Casimir bounds for a Heisenberg magnet on a wheel with six spokes

Site i has spin sᵢ and spin vector Sᵢ (ħ = 1). Enclose the lowest eigenvalue E₀ of
  H = 2S₁·S₂ + 2S₁·S₆ + S₁·S₇ + 2S₂·S₃ + S₂·S₇ + 2S₃·S₄ + S₃·S₇ + 2S₄·S₅ + S₄·S₇ + 2S₅·S₆ + 2S₅·S₇ + 2S₆·S₇, with all spins 1/2

Bounds are rounded outwards (lower ones down, upper ones up). Percentages come from the rounded numbers as printed.

Giving each term its own lowest eigenvalue, E₀ ≥ −15. Larger blocks can do better, and the addition of angular momenta solves some of them.

If the spins of two groups of sites add up to p ≥ q, the scalar product of their spin vectors is at least −q(p + 1). Allowing stars (a site with some of its neighbours), write H as the sum of the left sides in
  S₁·(S₂ + S₆) ≥ −(1/2)·2 = −1
  S₂·(S₁ + S₃) ≥ −1
  S₃·(S₂ + S₄) ≥ −1
  S₄·(S₃ + S₅) ≥ −1
  S₅·(S₄ + S₆ + S₇) ≥ −(1/2)·(5/2) = −5/4
  S₆·(S₁ + S₅ + S₇) ≥ −5/4
  S₇·(S₁ + S₂ + S₃ + S₄ + S₅ + S₆) ≥ −(1/2)·4 = −2
The shared terms add up: 1 + 1 = 2 for S₁·S₂, S₁·S₆, S₂·S₃, S₃·S₄, S₄·S₅, S₅·S₆, S₅·S₇, S₆·S₇. So E₀ ≥ −17/2 = −8.5.

Over all pairs of a group with total spin S, Σ Sᵢ·Sⱼ = [S(S+1) − Σ sᵢ(sᵢ+1)]/2. Allowing fully connected groups, write H as the sum of the left sides in
  (4/3)S₁·(S₂ + S₆) ≥ −(4/3)·(1/2)·2 = −4/3
  (1/3)S₂·(S₁ + S₃) ≥ −(1/3)·(1/2)·2 = −1/3
  S₃·(S₂ + S₄) ≥ −1
  (2/3)S₄·(S₃ + S₅) ≥ −(2/3)·(1/2)·2 = −2/3
  (2/3)S₅·(S₄ + S₆) ≥ −2/3
  (1/3)[S₁·S₂ + S₁·S₇ + S₂·S₇] ≥ (1/3)(3/4 − 3·(3/4))/2 = −1/4
  (2/3)[S₁·S₆ + S₁·S₇ + S₆·S₇] ≥ (2/3)(3/4 − 3·(3/4))/2 = −1/2
  (2/3)[S₂·S₃ + S₂·S₇ + S₃·S₇] ≥ −1/2
  (1/3)[S₃·S₄ + S₃·S₇ + S₄·S₇] ≥ −1/4
  (2/3)[S₄·S₅ + S₄·S₇ + S₅·S₇] ≥ −1/2
  (4/3)[S₅·S₆ + S₅·S₇ + S₆·S₇] ≥ (4/3)(3/4 − 3·(3/4))/2 = −1
Here 4/3 + 1/3 + 1/3 = 2 for S₁·S₂; 4/3 + 2/3 = 2 for S₁·S₆; 1/3 + 1 + 2/3 = 2 for S₂·S₃; 1 + 2/3 + 1/3 = 2 for S₃·S₄; 2/3 + 2/3 + 2/3 = 2 for S₄·S₅; 2/3 + 4/3 = 2 for S₅·S₆, S₆·S₇, S₅·S₇; 1/3 + 2/3 = 1 for S₁·S₇, S₂·S₇, S₄·S₇; 2/3 + 1/3 = 1 for S₃·S₇. So E₀ ≥ −7. Allowing bipartite blocks (two groups with every bond between them) gains nothing.

For an upper bound, take 2a + 2b + c, where a = (1,2)(3,4)(5,6), b = (1,6)(2,3)(4,5), c = (1,2)(4,5)(6,7) are products of singlets (↑↓ − ↓↑)/√2, with the free spin up. Between two of them, Sᵢ·Sⱼ is −3/4 or 3/4 times the overlap if their bonds link i to j in an odd or even number of steps, and otherwise 0. So
  ⟨a|H|a⟩ = (3/4)(−2 − 2 − 2) = −9/2
  ⟨a|b⟩ = 1/4, ⟨a|H|b⟩ = (3/16)(−2 − 2 − 2 − 2 − 2 − 2) = −9/4
  ⟨a|c⟩ = 1/4, ⟨a|H|c⟩ = (3/16)(−2 − 2 + 1 − 2 − 1 − 2 + 2 − 2) = −3/2
  ⟨b|H|b⟩ = (3/4)(−2 − 2 − 2) = −9/2
  ⟨b|c⟩ = 1/4, ⟨b|H|c⟩ = (3/16)(−2 − 2 + 1 − 2 − 1 + 1 − 2 − 2) = −27/16
  ⟨c|H|c⟩ = (3/4)(−2 − 2 − 2) = −9/2
and ⟨H⟩ = [4·(−9/2) + 8·(−9/4) + 4·(−3/2) + 4·(−9/2) + 4·(−27/16) − 9/2]/[4 + 8·(1/4) + 4·(1/4) + 4 + 4·(1/4) + 1] = −285/52 ≤ −5.4807.

Hence −7 ≤ E₀ ≤ −5.4807, a gap of 28% of the trial energy's depth below the spectrum's mean (at 0). Numerically (uncertified) E₀ ≈ −5.7007, so the lower bound has 86% of the slack.